Delsarte–Yudin and Cohn–Woo three-point bounds for 30 axes on ℝP⁷ with the frame potential (1 − r²)⁵

N = 30 undirected axes in ℝ⁸ act as classical particles. Two at an angle θ have the distance r = sin θ. The energy E sums (1 − r²)⁵ over all 435 pairs, and E₀ is its minimum.

Bounds are rounded outwards (lower ones down, upper ones up). The percentages that pairs and triples leave or close come from the printed bounds.

With t = cos²θ, a pair has f(t) = t⁵. The zonal polynomials of ℝP⁷ are P₁ = (8t − 1)/7, P₂ = (40t² − 20t + 1)/21, P₃ = (896t³ − 840t² + 180t − 5)/231, P₄ = (3840t⁴ − 5376t³ + 2240t² − 280t + 5)/429, … By the addition theorem, each structure factor S_k = 1 + (1/15) Σ_pairs P_k(t) is a sum of squares. For h = Σ c_k P_k,
E = 450 c₀ − 15 h(1) + Σ_pairs (f − h) + 15 Σ_(k≥1) c_k S_k,
so E₀ ≥ 450 c₀ − 15 h(1) if h ≤ f and c₁, c₂, … ≥ 0.

Where should h touch f? The uniform moments are ⟨t^j⟩ = 1/8, 3/80, … If S₁ to S_m vanished, a particle's 29 partners would have Σ t^j = 30⟨t^j⟩ − 1 = 11/4, 1/8, … up to j = m. Rule m, the Gauss or Radau quadrature for these sums, puts w partners at each root t of a polynomial. As f's derivatives are nonnegative, its Hermite interpolant there is an h ≤ f. Each has c_k ≥ 0, and proves E₀ ≥ 15 Σ w f. The last column is the rule's own 1 + Σ w P_(m+1)(t), which no real configuration can make negative. All entries are calculated from the unrounded t and w.
m | polynomial | t (w) | f(t) | lower bound | S_(m+1)
1 | 116t − 11 | 0.095 (29) | 7.668×10⁻⁶ | 0.00333 | 0.26
At m = 2 the rule needs w = −32 at t = 0. Rule 1 has S₃ = 1.7, S₄ = 0.62, S₅ = 1.2, S₆ = 0.99, S₇ = 0.95, and nothing negative up to k = 12, so by duality those degrees add nothing.

The tangent at t = 0.1 is, to 7 decimals,
h = 0.00001 + 0.0005(t − 0.1)
= −0.00004 + 0.0005t
= 0.0000225 + 0.0004375 P₁.
Here f − h = (t − 0.1)² f⁽²⁾(ξ)/2 ≥ 0, h(1) = 0.00046 and E₀ ≥ 0.0032.

Rule 1 needs equiangular axes with Σ_z (x·z)(z·y) = (15/4) x·y. Among the 28 triangles on a pair, positive minus negative products of cosines would number (7/4)/√t = 5.6829, so 16.8415 would be positive, which isn't an integer. About one particle, each of its partners would see others at azimuthal cosines 0.235 (×16.841), −0.445 (×11.159), so (from the unrounded values) their structure factors on S⁶ would start 0, 0, 0.36, 0.22, 1.89, 1.58.

For three distinct particles x, y, z let u = x·y, v = x·z, p = y·z − uv and q = (1 − u²)(1 − v²). The zonal polynomials of the azimuths about x become Q₀ = 1, Q₁ = p, Q₂ = (7p² − q)/6, Q₃ = (3p³ − pq)/2, Q₄ = (33p⁴ − 18p²q + q²)/16, Q₅ = (143p⁵ − 110p³q + 15pq²)/48, … Averaged over triples, for i, j of the parity of k, M_k[i, j] = 28⟨u^i v^j Q_k⟩ + ⟨u^(i+j) (1 − u²)^k⟩ is positive semidefinite, by the same addition theorem, and the Gram determinant requires q ≥ p². A semidefinite program adds this up to total degree D, and interval arithmetic verifies its bound.
D | moments | nearest shells t (w) with w > 0.06, uncertified | lower bound | seconds
8 | 14 | 0.09 (29) | no gain | 0.2
12 | 33 | 0.09 (29) | no gain | 0.9
16 | 63 | 0.09 (29) | no gain | 1.3
20 | 107 | 0.09 (29) | no gain | 8.1

The best of 1000 numerical descents has, numerically, 5 kinds of site (12 + 9 + 6 + 2 + 1), with t from 1×10⁻⁵ to 0.142. Its verified energy gives 0.00333 ≤ E₀ ≤ 0.00560. Pairs alone leave 41% of the upper bound. Triples close 0% of that at D = 8, 0% at D = 12, 0% at D = 16 and 0% at D = 20, leaving 41%.